Exactly solvable pieces for the spin-1/2 Heisenberg model on the breathing kagome lattice, J = (3/4, −1)

Spins 1/2 sit on the infinite breathing kagome lattice. Its 2D cell has three sites (A1 to A3), and A2(1,−1) is A2 shifted by (1,−1) cells. Each cell's six bonds form two symmetry classes:
class 1, J₁ = 3/4: A1–A2, A1–A3, A2–A3 (making triangles)
class 2, J₂ = −1: A1–A2(1,−1), A1–A3(0,−1), A2–A3(−1,0) (making triangles)
H = Σ J Sᵢ·Sⱼ counts each bond once, with ħ = 1. Bound the ground-state energy per site, e.

Decimal bounds are rounded outwards (lower ones down, upper ones up). Gaps and percentages come from the printed numbers.

Let cₖ be the mean of ⟨S·S⟩ over class k. The classes have 1 and 1 bonds per site, so e = (3/4)c₁ − c₂. An operator inequality on a small piece, averaged over its symmetry copies, constrains c₁ and c₂ in any state. Minimizing e under such constraints gives a lower bound. A piece's sites are numbered as listed, and a sum of spins shares its letter with its quantum number.

Single bonds allow −3/4 ≤ c₁, c₂ ≤ 1/4, so e ≥ −13/16, with the optimum c = (−3/4, 1/4).

Stars.
(a) On the two-arm star {A1, A2, A3}, K = S₂+S₃ and T = S₁+K give S₁·K = (1/2)T(T+1) − (1/2)K(K+1) − 3/8, with minimum −1 at (K, T) = (1, 1/2) (next 0 at (0, 1/2), then 1/2 at (1, 3/2)). Its two bonds of class 1 give 2c₁ ≥ −1, which the last optimum's −3/2 violates.
By c₂ ≤ 1/4 and (a), e = (−c₂) + (3/8)(2c₁) ≥ −1/4 − 3/8 = −5/8, now at c = (−1/2, 1/4).

Simplices.
(b) On the triangle {A1, A2, A3}, T = S₁+S₂+S₃ gives S₁·S₂ + S₁·S₃ + S₂·S₃ = (1/2)T(T+1) − 9/8, with minimum −3/4 at T = 1/2 (next 3/4 at 3/2). Its three bonds of class 1 give 3c₁ ≥ −3/4, which the last optimum's −3/2 violates.
By c₂ ≤ 1/4 and (b), e = (−c₂) + (1/4)(3c₁) ≥ −1/4 − 3/16 = −7/16, now at c = (−1/4, 1/4).

Pieces with weighted inner bonds.
(c) On the tailed triangle {A1, A3(0,−1), A2, A3}, K = S₃+S₄, L = S₂+K and T = S₁+L give 2S₁·L + S₃·S₄ = T(T+1) − L(L+1) + (1/2)K(K+1) − 3/2, with minimum −9/4 at (K, L, T) = (0, 1/2, 0) and (1, 3/2, 1) (next −5/4 at (1, 1/2, 0)). Its bonds 1–3, 1–4, 3–4 (class 1) and 1–2 (class 2), counted with their weights, give 5c₁ + 2c₂ ≥ −9/4, which the last optimum's −3/4 satisfies.
They gain nothing, as c = (−1/4, 1/4) still satisfies all 12 inequalities kept for these pieces. The others aren't listed here.

Trial states give upper bounds.
Point the spins in a plane, with A1 at 0°, A2 at 120°, A3 at 240°, and turn them by 120° and 240° per cell along the two axes. Then c₁ = (1/4)cos 120° and c₂ = (1/4)cos 0°, so e ≤ −11/32 = −0.34375.
Put A2 down and A1 and A3 up, reversing with each step along the first axis. Then 2 of 3 and 0 of 3 bonds are antiparallel, so c = (−1/12, 1/4) and e ≤ −5/16 = −0.3125.
On each antiparallel bond, with i up and j down, now apply exp(−2iθ SˣᵢSʸⱼ), and write s = sin θ, u = cos θ. These gates commute, and a partner of spin S shortens a site's mean spin by u^(2S). Summing 2S over a site's partners gives m = 1 (A1, A3) and 2 (A2). With g = uᵐ⁻¹, a gated bond's ⟨S·S⟩ is multiplied by gᵢgⱼ + s(gᵢ + gⱼ), and any other's by u^(2S) for each partner that its ends don't share:
  c₁ = 1/12 − (1/6)u − (1/6)s − (1/6)su
  c₂ = (1/12)u² + (1/6)u³
At s = 0.3, c ≈ (−0.1734, 0.2205) and e ≤ −0.3505.
Or isolate the triangle {A1, A3(0,−1), A2(1,−1)}, repeated in every cell. Rotation-averaged ground states make all other bonds vanish. On {A1, A3(0,−1), A2(1,−1)}, T = S₁+S₂+S₃ gives −(S₁·S₂ + S₁·S₃ + S₂·S₃) = −(1/2)T(T+1) + 9/8, with minimum −3/4 at T = 3/2. So e ≤ (−3/4)/3 = −1/4 = −0.25.

Each row keeps the pieces above it, except in the last column. Gaps run from the exact fractions above to the −0.3505 of the gated state, relative to its magnitude.
pieces added | inequalities kept for these pieces (the strongest for each left side) | e ≥ | gap | e ≥ from these and single bonds
single bonds | 4 | −0.8125 | 132% | −0.8125
stars | 5 | −0.6250 | 78% | −0.6250
simplices | 2 | −0.4375 | 25% | −0.4375
pieces with weighted inner bonds | 12 | −0.4375 | 25% | −0.6625
The last column also rests on:
  for pieces with weighted inner bonds, e = (13/10)(−c₂) + (3/20)(5c₁ + 2c₂) ≥ −13/40 − 27/80 = −53/80
Of the inequalities kept in all rows together, 16 aren't printed above, as no bound in the table needs them.

So −0.4375 ≤ e ≤ −0.3505. The gated state leaves slack 0.0295 in c₂ ≤ 1/4 and 0.2298 in (b). Multiplied by 1 and 1/4, that is 34% and 66% of the gap of 0.0870. With e ≤ −0.3505, the inequalities above force −0.250 ≤ c₁ ≤ −0.134; c₂ ≥ 0.163.